Ground state of a quantum graph with one independent loop and three Dirichlet ends

The wires are AB, BC, CG, DE, GJ, HK, KL, KM of length 1; BD, EF, EG, FH, FI, CO, DO, HO of length 2. On each, the Hamiltonian is −d²/dx². At an end marked O, ψ = 0. At the vertices A to M, ψ is continuous and its outgoing slopes add up to zero. Bound the lowest level λ₁.

Bounds are rounded outwards (lower ones down, upper ones up), and the tabulated energies are rounded up. Gaps come from the printed bounds.

The total length is 24, and cutting AB, FI, GJ, HK, KL or KM would isolate a part from O, so rearrangement onto an interval with one free end gives λ₁ ≥ π²/2304 ≥ 0.00428.

The torsion function w solves −w″ = 1. Its vertex values, named after the vertices, obey Σ(own − neighbour's)/ℓ = Σℓ/2, summed over a vertex's wires, of lengths ℓ:

2A − 2B = 1
−2A + 5B − 2C − D = 4
−2B + 5C − 2G = 4
−B + 4D − 2E = 5
−2D + 4E − F − G = 5
−E + 3F − H − I = 6
−2C − E + 5G − 2J = 4
−F + 4H − 2K = 5
−F + I = 2
−2G + 2J = 1
−2H + 6K − 2L − 2M = 3
−2K + 2L = 1
−2K + 2M = 1

So (A, B, C, D, E, F, G, H, I, J, K, L, M) = (9767, 9454, 8360, 8512, 10732, 12580, 10194, 9420, 13832, 10507, 10985, 11298, 11298)/626.

wire | ℓ | w, with x from the first end | maximum | ∫w | ∫w²
AB | 1 | 9767/626 − x²/2 | 15.60 at A | 15.436 | 238.28
BC | 1 | 4727/313 − 781x/626 − x²/2 | 15.10 at B | 14.312 | 205.08
BD | 2 | 4727/313 + 155x/626 − x²/2 | 15.13 at x = 155/626 | 29.366 | 431.61
CG | 1 | 4180/313 + 2147x/626 − x²/2 | 16.28 at G | 14.903 | 222.81
DE | 1 | 4256/313 + 2533x/626 − x²/2 | 17.14 at E | 15.454 | 239.87
EF | 2 | 5366/313 + 775x/313 − x²/2 | 20.10 at F | 37.906 | 719.94
EG | 2 | 5366/313 + 357x/626 − x²/2 | 17.31 at x = 357/626 | 34.095 | 581.39
FH | 2 | 6290/313 − 477x/313 − x²/2 | 20.10 at F | 35.810 | 645.49
FI | 2 | 6290/313 + 2x − x²/2 | 22.096 at I | 42.858 | 919.13
GJ | 1 | 5097/313 + x − x²/2 | 16.78 at J | 16.618 | 276.17
HK | 1 | 4710/313 + 3x − x²/2 | 17.55 at K | 16.381 | 268.87
KL | 1 | 10985/626 + x − x²/2 | 18.05 at L | 17.881 | 319.76
KM | 1 | 10985/626 + x − x²/2 | 18.05 at M | 17.881 | 319.76
CO | 2 | 4180/313 − 1777x/313 − x²/2 | 13.35 at C | 14.021 | 128.07
DO | 2 | 4256/313 − 1815x/313 − x²/2 | 13.60 at D | 14.264 | 132.59
HO | 2 | 4710/313 − 2042x/313 − x²/2 | 15.05 at H | 15.715 | 161.26

For a positive function, the least value of −w″/w is a lower bound (Barta), so λ₁ ≥ 1/max w ≥ 0.04525. As a trial state, w gives λ₁ ≤ ∫w/∫w² ≈ 352.90/5810.1, at most 0.06074.

Grounding one more vertex (ψ = 0 there) gives a lowest level of at most λ₂. The new torsion function peaks at 19.16 for A, 17.47 for B, 17.29 for C, 15.03 for D, 37/3 for E, 191/18 for F, 695/43 for G, 13.75 for H, 13.43 for I, 18.29 for J, 15.20 for K, 443/26 for L and 443/26 for M. With F grounded it has A = 191/18, B = 91/9, C = 80/9, D = 68/9, E = 68/9, G = 91/9, H = 5, I = 2, J = 191/18, K = 15/2, L = 8, M = 8 and peaks at A and at J, so Barta gives λ₂ ≥ 0.0942.

The energy of w is 352.90/5810.1 ≈ 0.060739, and its variance is 24/5810.1 − 0.060739² ≈ 0.0004415. Temple's bound is 0.060739 − 0.0004415/(0.0942 − 0.060739), so λ₁ ≥ 0.04754, above Barta's 0.04525. Each further step solves −v″ = w and replaces w by v. The table gives its energy and variance, and Temple's bound both with λ₂ ≥ 0.0942 and with λ₂ ≥ 0.132, which an exact count of levels proves.

step | upper | variance | lower, with 0.0942 | with 0.132 | smaller gap/upper | time so far
1 | 0.06074 | 0.0004415 | 0.04754 | 0.05454 | 10% | <1 ms
2 | 0.06013 | 7.4×10⁻⁶ | 0.05991 | 0.06002 | 0.18% | 3 ms
3 | 0.060067 | 1.08×10⁻⁶ | 0.060035 | 0.060051 | 0.027% | 6 ms
4 | 0.0600559 | 2.02×10⁻⁷ | 0.0600499 | 0.0600530 | 0.0048% | 10 ms